Ten spin-polarized fermions on Haldane's sphere at 2l = 26 with Gaussian repulsion in the n = 2 level

N = 10 spin-polarized fermions share the 27 orbitals of one Landau level on a sphere, a finite shell with l = 13. That is one flux quantum below the value 2l = (5/2) N + 2 of the conjugate Read–Rezayi ν = 2/5 state. With n_m the number of pairs of angular momentum 2l − m (m odd), and Haldane's pseudopotentials V_m as coefficients,
H = 0.609 n₁ + 0.512 n₃ + 0.432 n₅ + 0.366 n₇ + 0.311 n₉ + 0.266 n₁₁ + 0.23 n₁₃ + 0.201 n₁₅ + 0.179 n₁₇ + 0.162 n₁₉ + 0.15 n₂₁ + 0.142 n₂₃ + 0.137 n₂₅.
These are the rounded values for exp(−r²/18) in the n = 2 Landau level, with r the chord in magnetic lengths ℓ and radius √11. There is no neutralizing background. Bound the ground-state energy E.

Bounds are rounded outwards (lower ones down, upper ones up), and the certificate's constant down. Gaps come from the printed numbers, and the shares of the excess are rounded to sum to 100%.

The 13 numbers n_m ≥ 0 sum to 45. Spread evenly over the pair states they give 16.259, the mean energy of all 8,436,285 states. The occupations 111000000000000111111100000 of the L_z orbitals give E ≤ 15.403. An unrestricted determinant (0.5 s) gives E ≤ 15.356. The best vector in 165,821 occupation states (64 s) gives E ≤ 15.234. Gaps to the best upper bound are given as shares of the 1.025 gained below that mean.

Minimizing ⟨H⟩ over mean n_m, under conditions that every state obeys, bounds E from below. The rank-k density multipole has the square G_k = 10 + 2 Σ R_k(m) n_m ≥ 0, where the 6j symbol in R_k(m) = 27(−1)^m{13 13 26−m; 13 13 k} makes it a polynomial in x = (26 − m)(27 − m)/364 − 1: R₁ = x, R₂ = (1092 x² + 3 x − 364)/725.
With G₁ alone, the minimum 14.582 has n₇ = 395/37 and n₉ ≈ 34.32, where R₁ ≈ 0.044, −0.159 and G₁ = 0. Dually, with rounded multipliers, every V_m ≥ 0.3541 + 0.2705 R₁, and Σ R_k n_m ≥ −5, so E ≥ 45·0.3541 − 5·0.2705 ≥ 14.582.
With G₁ and G₂ alone, the minimum 15.206 has n₃ ≈ 7.47, n₅ ≈ 16.61 and n₁₅ ≈ 20.92, where R₂ ≈ −0.098, −0.392, 0.107 and G₁ = G₂ = 0. Dually, again with rounded multipliers, every V_m ≥ 0.3730 + 0.2766 R₁ + 0.0396 R₂, so E ≥ 45·0.3730 − 5·0.3162 ≥ 15.204.
With G₁, …, G₈ alone, the minimum 15.207 has n₃ ≈ 8.61, n₅ ≈ 13.66, n₁₁ ≈ 7.23, n₁₅ ≈ 13.33 and n₂₅ ≈ 2.18, where R₇ ≈ 0.330, −0.234, 0.191, −0.314, −0.846 and G₁ = G₂ = G₄ = G₇ = 0.
Each row gives the bound, and the multipole that its minimum violates most, both from unrounded n_m.
conditions | E ≥ | gap | worst multipole | time
G_k, k ≤ 1 | 14.582 | 64% | G₂ = −33 | <1 ms
G_k, k ≤ 2 | 15.206 | 2.7% | G₄ = −9.4 | <1 ms
G_k, k ≤ 3 | 15.206 | 2.7% | G₄ = −9.4 | <1 ms
G_k, k ≤ 4 | 15.206 | 2.7% | G₇ = −6.6 | <1 ms
G_k, k ≤ 5 | 15.206 | 2.7% | G₇ = −6.6 | <1 ms
G_k, k ≤ 6 | 15.206 | 2.7% | G₇ = −6.6 | <1 ms
G_k, k ≤ 8 | 15.207 | 2.6% | G₁₅ = −4.5 | 1 ms
G_k, k ≤ 10 | 15.207 | 2.6% | G₁₅ = −4.5 | 2 ms
G_k, k ≤ 12 | 15.207 | 2.6% | G₁₅ = −4.5 | 2 ms
G_k, k ≤ 16 | 15.209 | 2.4% | all ≥ 0 | 6 ms
Onsager's choice, subtracting the potential's own multipole expansion, gives 15.196 (gap 3.7%).

A rounded certificate for the full linear program subtracts
0.13825 G₁ + 0.01973 G₂ + 0.00013 G₄ + 0.00016 G₁₃ + 0.00031 G₁₅ + 0.00007 G₁₆
from H, leaving the constant −1.58650 and pair energies ≥ 0.37324. So E ≥ 45·0.37324 − 1.58650 ≥ 15.209. The best trial state's excess of 0.025 over that sits, by unrounded values, in G₂ (52%), n₁ (14%), G₁₅ (7%), G₁ (6%), G₄ (5%) and n₇ (4%), with the other 12% in smaller terms.

For cubic O, O†O + OO† has no three-body part, so it constrains the n_m too. Its positivity for O = a†a†a† (T1: 35 blocks up to 5×5, 80 ms) leaves the bound as it is. Adding O = a†a†a (T2: 39 blocks up to 13×13, 0.2 s) gives 15.219 (gap 1.5%). In all, 15.219 ≤ E ≤ 15.234, with the lower bound from the run with T2, whose own certificate isn't printed.

The mean n_m for m ≤ 19 at each optimum, and the structure factor from all the unrounded n_m (uncertified):
m | x | spread evenly | linear program | + T1, T2 | best trial
1 | 0.79 | 6.54 | 0 | 0.53 | 2.16
3 | 0.52 | 6.03 | 9.34 | 9.50 | 6.56
5 | 0.27 | 5.51 | 12.38 | 7.57 | 7.50
7 | 0.04 | 5.00 | 0 | 4.45 | 5.81
9 | −0.16 | 4.49 | 0 | 3.75 | 4.63
11 | −0.34 | 3.97 | 6.82 | 4.10 | 3.99
13 | −0.50 | 3.46 | 3.94 | 4.09 | 3.60
15 | −0.64 | 2.95 | 9.89 | 3.74 | 3.21
17 | −0.75 | 2.44 | 0 | 2.83 | 2.70
19 | −0.85 | 1.92 | 0 | 2.00 | 2.10
G_k/10 for k = 1, …, 12, linear program: 0, 0, 0.36, 0, 1.44, 2.88, 0.26, 0.86, 0.75, 0.99, 1.21, 0.25.
+ T1, T2: 0.00, 0.02, 0.27, 0.53, 1.42, 1.55, 1.19, 1.00, 0.82, 0.71, 0.58, 0.49.
Best trial: 0.001, 0.06, 0.43, 0.91, 1.22, 1.07, 0.93, 0.87, 0.84, 0.80, 0.73, 0.66.

Adding ⟨H⟩ ≤ 15.234 and extremizing each quantity proves that every ground state has ⟨n₁⟩ ≤ 5.68, 0.47 ≤ ⟨n₃⟩ ≤ 13.38, 3.26 ≤ ⟨G₅⟩ ≤ 22.75 and G₁ ≤ 0.107. As L(L + 1) = 182 G₁, its angular momentum is L ≤ 3, out of a possible 85.